The mixture A₂B₂C in a one-dimensional trap, with Gaussian forces

Two bosons A of mass 1, two bosons B of mass 1 and one particle C of mass 2 move in ℝ, each with p²/2m + ½mx² (ħ = ω = 1). A pair at distance r has V = exp(−r²) for AA, V = −exp(−r²) for AB, V = −3 exp(−r²) for AC, V = exp(−r²) for BB and V = −2 exp(−r²) for BC. E is the ground-state energy.

Bounds, including those on the pairs' levels, are rounded outwards (lower ones down, upper ones up). The gap and percentages come from the printed numbers.

The total mass is 2 + 2 + 2 = 6. Post's identity makes H − 1/2 a sum of pair terms ½wp² + ½kr² + V, with k = mm′/6 and w = (m + m′)²/(6mm′). Bazley's projection certifies their levels.
pair | number | k | w | √(wk) | first order | level ≥
AA | 1 | 1/6 | 2/3 | 0.3333 | 0.1667 + 0.5774 | 0.5748
AB | 4 | 1/6 | 2/3 | 0.3333 | 0.1667 − 0.5774 | −0.5077
AC | 2 | 1/3 | 3/4 | 0.5000 | 0.2500 − 1.8974 | −2.0415
BB | 1 | 1/6 | 2/3 | 0.3333 | 0.1667 + 0.5774 | 0.5748
BC | 2 | 1/3 | 3/4 | 0.5000 | 0.2500 − 1.2649 | −1.2239
So E ≥ 0.5 + 0.5748 − 4 × 0.5077 − 2 × 2.0415 + 0.5748 − 2 × 1.2239 = −6.9120.

The internal kinetic energy of A₂ and B₂ can be reshared, since any normalized mix of pᵢ − P/N, pⱼ − P′/N′ and two species' relative momentum is conjugate to r, with P and P′ their total momenta. A share s from N bosons of total mass M gives like pairs w = 4s/M, and n unlike pairs √w = Σ√(s(N − 1)²/Mn) + √((M + M′)²/6MM′n). A gives 0.13 (was 1/3) to AA, 0.3 (was 1/3) to AB and 0.57 (was 1/3) to AC; B gives 0.39 (was 1/3) to AB, 0.15 (was 1/3) to BB and 0.46 (was 1/3) to BC (0.47 s to optimize).
pair | w, rounded down | √(wk) | first order | level ≥
AA | 0.13 × 2 ≥ 0.26000 | 0.2082 | 0.1041 + 0.6668 | 0.4961
AB | [√(0.3 × 1/8) + √(0.39 × 1/8) + √(1/6)]² ≥ 0.67682 | 0.33586 | 0.1679 − 0.5759 | −0.5047
AC | [√(0.57 × 1/4) + √(1/3)]² ≥ 0.91172 | 0.55128 | 0.2756 − 1.8416 | −1.9574
BB | 0.15 × 2 ≥ 0.30000 | 0.2236 | 0.1118 + 0.6535 | 0.5079
BC | [√(0.46 × 1/4) + √(1/3)]² ≥ 0.83991 | 0.5291 | 0.2646 − 1.2434 | −1.1859
Now E ≥ 0.5 + 0.4961 − 4 × 0.5047 − 2 × 1.9574 + 0.5079 − 2 × 1.1859 = −6.8014.

From above take exp(−½Σar²), with a = 0.085 for AA, 0.39 for AB, 1.1 for AC, 0.058 for BB and 0.85 for BC. A pair has ⟨r²⟩ = (1/2)R and ⟨exp(−r²)⟩ = (1 + R)^(−1/2), where R is its resistance in a network of conductances a. Modes within A have stiffness 2 × 0.085 + 2 × 0.39 + 1 × 1.1 = 2.05 and within B have stiffness 2 × 0.39 + 2 × 0.058 + 1 × 0.85 = 1.746. Energies are rounded up.
pair | R | (1/4)a(1/m + 1/m′) | (1/4)kR | ⟨V⟩ | all such pairs
AA | 2/2.05 ≈ 0.9756 | 0.0425 | 0.0407 | 0.7115 | 0.7947
AB | (1/2)/2.05 + (1/2)/1.746 + 1/2.519 ≈ 0.9273 | 0.1950 | 0.0387 | −0.7203 | −1.9464
AC | (1/2)/2.05 + 1/3.0135 ≈ 0.57574 | 0.4125 | 0.0480 | −2.3898 | −3.8586
BB | 2/1.746 ≈ 1.145 | 0.0290 | 0.0478 | 0.6828 | 0.7596
BC | (1/2)/1.746 + 1/2.613 ≈ 0.6691 | 0.3188 | 0.0558 | −1.5480 | −2.3468
With the centre of mass, E ≤ −6.0975.

So −6.8014 ≤ E ≤ −6.0975. The gap 0.7039 is 5.8% of the trial state's Σ|⟨V⟩| = 12.2, and resharing closed 14% of Post's. Gaussians of the unrounded widths overshoot the reshared levels by totals of 0.3227 for AA, 0.0223 for AB, 0.0230 for AC, 0.2882 for BB and 0.0150 for BC, leaving 0.0327 for the trial state's extra kinetic energy and rounding. Attraction wins, as E is below the free 2.5. Without the trap this state has internal energy −7.048 or less, so some of the atoms bind by themselves.

Changing only AB gives:
V for AB | A's share to AB | Post | reshared | upper
exp(−r²) | 0.11 | −2.582 | −2.397 | −0.831
−0.5 exp(−r²) | 0.19 | −5.484 | −5.355 | −4.684
−2 exp(−r²) | 0.47 | −10.021 | −9.855 | −9.061